Testing the pair occupations of four fermion modes

Let pᵢ = ⟨nᵢ⟩ and pᵢⱼ = ⟨nᵢnⱼ⟩, in percent. Does any state, with any mixture of particle numbers, have these values?
  (a) p₁ = 45, p₂ = 25, p₃ = 25, p₄ = 75, p₁₂ = 5, p₁₃ = 10, p₁₄ = 20, p₂₃ = 5, p₂₄ = 20, p₃₄ = 15
  (b) p₁ = 45, p₂ = 45, p₃ = 80, p₄ = 70, p₁₂ = 20, p₁₃ = 30, p₁₄ = 20, p₂₃ = 40, p₂₄ = 40, p₃₄ = 50
  (c) p₁ = 35, p₂ = 45, p₃ = 50, p₄ = 35, p₁₂ = 5, p₁₃ = 10, p₁₄ = 5, p₂₃ = 45, p₂₄ = 20, p₃₄ = 25
  (d) p₁ = 55, p₂ = 50, p₃ = 70, p₄ = 55, p₁₂ = 10, p₁₃ = 35, p₁₄ = 20, p₂₃ = 35, p₂₄ = 20, p₃₄ = 35

(a) A two-body density matrix must obey the N-representability conditions D, G and Q. Their diagonal parts say that a pair's four outcomes have nonnegative probabilities, pᵢⱼ, pᵢ − pᵢⱼ, pⱼ − pᵢⱼ and 100 − pᵢ − pⱼ + pᵢⱼ:
modes | both | first only | second only | neither
1 2 | 5 | 40 | 20 | 35
1 3 | 10 | 35 | 15 | 40
1 4 | 20 | 25 | 55 | 0
2 3 | 5 | 20 | 20 | 55
2 4 | 20 | 5 | 55 | 20
3 4 | 15 | 10 | 60 | 15
For three modes, the unknown ⟨nᵢnⱼnₖ⟩ cancels between opposite outcomes. All three agree with probability 100 − pᵢ − pⱼ − pₖ + pᵢⱼ + pᵢₖ + pⱼₖ (the T1 condition), and i alone differs with pᵢ − pᵢⱼ − pᵢₖ + pⱼₖ (T2):
modes | agree | each alone differs
1 2 3 | 25 | 35, 25, 15
1 2 4 | 0 | 40, 20, 40
1 3 4 | 0 | 30, 20, 50
2 3 4 | 15 | 15, 25, 45

All pass, and a mixture of occupations has these values: 20% 0001, 15% 0011, 20% 0101, 15% 1000, 20% 1001, 5% 1010, 5% 1110.

(b) For pairs:
modes | both | first only | second only | neither
1 2 | 20 | 25 | 25 | 30
1 3 | 30 | 15 | 50 | 5
1 4 | 20 | 25 | 50 | 5
2 3 | 40 | 5 | 40 | 15
2 4 | 40 | 5 | 30 | 25
3 4 | 50 | 30 | 20 | 0
For triples:
modes | agree | each alone differs
1 2 3 | 20 | 35, 15, 30
1 2 4 | 20 | 45, 5, 30
1 3 4 | 5 | 45, 20, 30
2 3 4 | 35 | 15, 30, 20

All pass. But X = n₁ − n₂ + n₃ + n₄ − 1 is a whole number, so X(X − 1)/2 ≥ 0. As n² = n, its mean in percent would be
  100 − p₁ + 2p₂ − p₃ − p₄ − p₁₂ + p₁₃ + p₁₄ − p₂₃ − p₂₄ + p₃₄ = 100 − 45 + 90 − 80 − 70 − 20 + 30 + 20 − 40 − 40 + 50 = −5,
so no state has these values.

(c) For pairs:
modes | both | first only | second only | neither
1 2 | 5 | 30 | 40 | 25
1 3 | 10 | 25 | 40 | 25
1 4 | 5 | 30 | 30 | 35
2 3 | 45 | 0 | 5 | 50
2 4 | 20 | 25 | 15 | 40
3 4 | 25 | 25 | 10 | 40
For triples:
modes | agree | each alone differs
1 2 3 | 30 | 65, 5, 0
1 2 4 | 15 | 45, 25, 15
1 3 4 | 20 | 45, 20, 15
2 3 4 | 60 | 5, 0, 35

All pass, and a mixture of occupations has these values: 15% 0000, 10% 0001, 20% 0110, 20% 0111, 25% 1000, 5% 1011, 5% 1110.

(d) For pairs:
modes | both | first only | second only | neither
1 2 | 10 | 45 | 40 | 5
1 3 | 35 | 20 | 35 | 10
1 4 | 20 | 35 | 35 | 10
2 3 | 35 | 15 | 35 | 15
2 4 | 20 | 30 | 35 | 15
3 4 | 35 | 35 | 20 | 10
For triples:
modes | agree | each alone differs
1 2 3 | 5 | 45, 40, 10
1 2 4 | −10 | 45, 40, 25
1 3 4 | 10 | 35, 20, 35
2 3 4 | 15 | 30, 20, 35

The negative entry for modes 1, 2 and 4 rules them out. In another form, X = n₁ + n₂ + n₄ − 1 is a whole number, so X(X − 1)/2 ≥ 0. Its mean in percent would be
  100 − p₁ − p₂ − p₄ + p₁₂ + p₁₄ + p₂₄ = 100 − 55 − 50 − 55 + 10 + 20 + 20 = −10,
so no state has these values.